A particle in a polyiamond of 27 triangles

·· ·· ·· ·· ·· ·· ▲A ▼B ··
·· ·· ·· ·· ▼C ▲D ▼E ▲F ··
▲G ▼H ▲I ▼J ▲K ▼L ▲M ▼N ▲O
·· ▲P ▼Q ▲R ▼S ▲T ▼U ▲V ··
▲W ▼X ▲Y ▼Z ▲a ·· ·· ·· ··

These equilateral triangles of side 1 are joined along their common edges. Bound the lowest eigenvalue λ₁ of the continuum −∇² with hard walls. Is the uncorrected Crouzeix–Raviart level a lower bound?

Bounds are rounded outwards (lower ones down, upper ones up), and the tabulated levels μ are rounded down. Gaps and percentages come from the printed numbers.

The area is 27√3/4, so Faber–Krahn gives λ₁ ≥ 1.554. Along the three lattice directions, chord lengths ℓ are at most (5, 5, 3) in L; (5, 4, 3) in R; (5, 3, 3) in I, M, N and Z. Each chord costs at least π²/ℓ², |∇ψ|² is 2/3 of the three squared derivatives' sum, and no triangle, listed or not, has a smaller Σ1/ℓ² than the first, so λ₁ ≥ (2π²/3)(1/25 + 1/25 + 1/9) ≥ 1.257.

Crouzeix–Raviart functions are linear on each triangle and match only at edge midpoints. Their lowest level μ obeys μu = 16u − 4s, where s sums u over the other edges of an edge's two triangles. By Collatz–Wielandt, the largest s/u for any positive u on the 30 inner edges bounds μ from below:

edge | u | s | s/u ≤
AB | 9 | 29 | 3.223
AE | 29 | 9 + 55 + 36 = 100 | 3.449
CD | 41 | 55 + 84 = 139 | 3.391
DE | 55 | 29 + 41 + 84 + 36 = 190 | 3.455
DL | 84 | 41 + 55 + 99 + 95 = 290 | 3.453
EF | 36 | 29 + 55 + 40 = 124 | 3.445
FN | 40 | 36 + 70 + 32 = 138 | 3.450
GH | 10 | 33 | 3.300
HI | 33 | 10 + 46 + 57 = 113 | 3.425
IJ | 46 | 33 + 57 + 69 = 159 | 3.457
IQ | 57 | 33 + 46 + 45 + 73 = 197 | 3.457
JK | 69 | 46 + 99 + 93 = 238 | 3.450
KL | 99 | 84 + 69 + 93 + 95 = 341 | 3.445
KS | 93 | 69 + 99 + 86 + 67 = 321 | 3.452
LM | 95 | 84 + 99 + 70 + 73 = 326 | 3.432
MN | 70 | 40 + 95 + 73 + 32 = 240 | 3.429
MU | 73 | 95 + 70 + 51 + 36 = 252 | 3.453
NO | 32 | 40 + 70 = 110 | 3.438
PQ | 45 | 57 + 23 + 73 = 153 | 3.400
PX | 23 | 45 + 13 + 20 = 78 | 3.392
QR | 73 | 57 + 45 + 86 + 64 = 252 | 3.453
RS | 86 | 93 + 73 + 64 + 67 = 297 | 3.454
RZ | 64 | 73 + 86 + 33 + 29 = 221 | 3.454
ST | 67 | 93 + 86 + 51 = 230 | 3.433
TU | 51 | 73 + 67 + 36 = 176 | 3.451
UV | 36 | 73 + 51 = 124 | 3.445
WX | 13 | 23 + 20 = 43 | 3.308
XY | 20 | 23 + 13 + 33 = 69 | 3.450
YZ | 33 | 64 + 20 + 29 = 113 | 3.425
Za | 29 | 64 + 33 = 97 | 3.345

So μ ≥ 16 − 4×159/46 = 50/23, from IJ. Liu's bound 1/λ₁ ≤ 1/μ + (0.1893h)² allows for what such functions miss on triangles of side h. With h = 1 it gives λ₁ ≥ 2.016. From above, take a continuous piecewise linear ψ with these values on the lattice with h = 1/2, where dots lie on the wall:

                             ·   ·   ·
                           ·   1   ·
                 ·   ·   ·   3   ·
                   ·   4   8   6   ·
     ·   ·   ·   ·   ·  12  13   7   ·
   ·   1   5  10  13  17  18  11   4   ·
 ·   ·   ·  12  18  20  19  13   ·   ·   ·
       ·   9  16  16  13  10   5   ·
     ·   6  11  11   ·   ·   ·   ·   ·
   ·   2   5   6   4   ·
 ·   ·   ·   ·   ·   ·   ·

With Σψ² = 4177 and Σψψ′ = 10116 over neighbouring pairs, λ₁ ≤ 32(12531 − 10116)/(12531 + 10116) ≤ 3.413. On finer meshes, the same two methods give:

h | edges | μ | lower | upper | gap/upper | time
1/2 | 141 | 2.6411 | 2.580 | 3.405 | 24% | 10 ms
1/4 | 606 | 2.817 | 2.799 | 3.106 | 9.9% | 20 ms
1/8 | 2508 | 2.891 | 2.886 | 3.007 | 4.0% | 40 ms
1/16 | 10200 | 2.9222 | 2.9210 | 2.9704 | 1.7% | 0.6 s (also bounding λ₂ to λ₅)

Given λ₂ ≥ 4.28 from the last mesh, Lehmann–Goerisch with 2589 quartic functions narrows this to 2.94520 ≤ λ₁ ≤ 2.94557.

At h = 1, μ ≈ 2.230. With λ₁ ≈ 2.9454, and from h = 1 to 1/16, μ/λ₁ − 1 is −24%, −10%, −4.4%, −1.8% and −0.79%. So μ isn't seen to exceed λ₁ on these meshes, though only Liu's term guarantees a bound. That term accounts for 17% of the slack at h = 1/2 and 4.9% at 1/16.